Is Seidl's plan optimal for two particles with a Lorentzian repulsion?

On a continuous line, the unit cells from x = 0 to 12 have constant densities ρ = A 0.05, B 0.1, C 0.1, D 0.15, E 0.2, F 0.3, G 0.25, H 0.3, J 0.2, K 0.15, L 0.1, M 0.1. Pairs at distance d repel with w = 49/(d² + 49). V is the least mean repulsion of any plan, a joint distribution of the 2 positions with density ρ.

Bounds on V are rounded outwards (lower ones down, upper ones up), and percentages come from the printed numbers. Numbers after “at least” are rounded down, and those after “within” up, as is the constant κ.

With ∫xρ = 12.7 and ∫x²ρ ≈ 95.67, the mean d² of a pair is at most 2(95.67 − 161.29/2) ≈ 30.1, which would need a fixed centre of mass. As w is falling and convex in d², V ≥ 0.619.

The running totals of ρ are 0.05, 0.15, 0.25, 0.4, 0.6, 0.9, 1.15, 1.45, 1.65, 1.8, 1.9, 2. Seidl's plan puts particles where they reach t and t + 1, for t uniform in (0, 1), moving linearly through
t | positions | repulsion, at the unrounded positions
0 | 0, 6.4 | 0.545
0.05 | 1, 6.6 | 0.610
0.15 | 2, 7 | 0.662
0.25 | 3, 7.33 | 0.723
0.4 | 4, 7.83 | 0.769
0.45 | 4.25, 8 | 0.777
0.6 | 5, 8.75 | 0.777
0.65 | 5.17, 9 | 0.769
0.8 | 5.67, 10 | 0.723
0.9 | 6, 11 | 0.662
1 | 6.4, 12 | 0.610
Integrating over t gives V ≤ 0.7121627. The plan would be optimal if w were convex in d, but w is concave below d ≈ 4.04. The tangent at d = 7 stays under w down to 0, and using it on that stretch makes w convex and gives V ≥ 0.6814285. The two differ because neighbours come within 3.75.

A plan on cell centres becomes a continuous one, with the same distances, when all particles slide together across their cells. This one gives V ≤ 0.7043:
probability | cells | d | repulsion, rounded
0.05 | AH | 7 | 0.5000
0.1 | BH | 6 | 0.5765
0.05 | CH | 5 | 0.6622
0.05 | CJ | 6 | 0.5765
0.15 | DJ | 5 | 0.6622
0.15 | EK | 5 | 0.6622
0.05 | EL | 6 | 0.5765
0.05 | FG | 1 | 0.9800
0.1 | FH | 2 | 0.9245
0.05 | FL | 5 | 0.6622
0.1 | FM | 6 | 0.5765
0.1 | GG | 0 | 1.0000

For a lower bound, take any plan and round each coordinate up or down at random, independently and without bias, to a mesh of spacing h. That adds a variance of h²/6 on average, so if w″ ≤ κ the repulsion rises by at most κh²/6 for each pair. Here w″ peaks at d² = 49, and κ = 0.0103 suffices. Whatever the plan, each cell's weight goes equally to its ends, giving node occupations m. So for any potential u on the nodes, the rounded plan costs at least the mesh bound, Σmu + min(repulsion − Σu), minimized over all their configurations. For h = 1, with an optimal u rounded:
x = 0, 1, 2, 3, 4, 5, 6, 7, 8, 9, 10, 11, 12: m = 0.025, 0.075, 0.1, 0.125, 0.175, 0.25, 0.275, 0.275, 0.25, 0.175, 0.125, 0.1, 0.05; u = 0, 0.0765, 0.1529, 0.2386, 0.3243, 0.41, 0.48, 0.46, 0.3835, 0.2978, 0.2121, 0.1265, 0.05
Rounded down, Σmu is 0.65825 and the minimum is 0.03997, with particles at 1 and 7.

Finer meshes, with upper bounds from sliding plans across cells of side h (the best of which stands for V in gap/V), give
h | nodes | mesh bound | κh²/6, rounded up | V ≥ | V ≤ | gap/V | time
1 | 13 | 0.6982 | 0.0018 | 0.6964 | 0.7043 | 1.1% | 0.02 s
1/2 | 25 | 0.70024 | 0.00043 | 0.69981 | 0.70162 | 0.26% | 0.01 s
1/4 | 49 | 0.70059 | 0.00011 | 0.70048 | 0.70095 | 0.067% | 0.02 s
1/8 | 97 | 0.700682 | 0.000027 | 0.700655 | 0.700776 | 0.017% | 0.04 s
1/16 | 193 | 0.700704 | 0.000007 | 0.700697 | 0.700728 | 0.0044% | 0.09 s
1/32 | 385 | 0.7007110 | 0.0000017 | 0.7007093 | 0.7007173 | 0.0011% | 0.3 s

In the finest mesh plan, particles can coincide, and the centre of mass has variance 1.5, against 2.4 in Seidl's. A particle's mean distance to its nearest neighbour, by its cell, is (uncertified)
cell | A | B | C | D | E | F | G | H | J | K | L | M
Seidl's plan | 6.00 | 5.30 | 4.67 | 4.08 | 3.76 | 4.23 | 5.44 | 4.23 | 3.76 | 4.08 | 4.67 | 5.30
mesh plan | 6.87 | 6.12 | 5.46 | 5.05 | 5.08 | 3.81 | 0.52 | 4.79 | 5.08 | 5.05 | 5.46 | 6.12

The best of these bounds are 0.7007093 ≤ V ≤ 0.7007173, so Seidl's plan is too high by at least 1.6%. Changing the range in w = s/(d² + s), and taking the better of the mesh h = 1/16 and the bounds from Seidl's plan:
s | V ≥ | V ≤ | Seidl's plan | which is
4 | 0.1743 | 0.1744 | 0.1744 | optimal, as the tangent at d = 2 leaves w unchanged at all its distances
16 | 0.452365 | 0.452394 | 0.452394 | within 0.0065%, but not proved optimal
121 | 0.8360 | 0.8361 | 0.8578 | too high by at least 2.5%
441 | 0.9412 | 0.9413 | 0.9561 | too high by at least 1.5%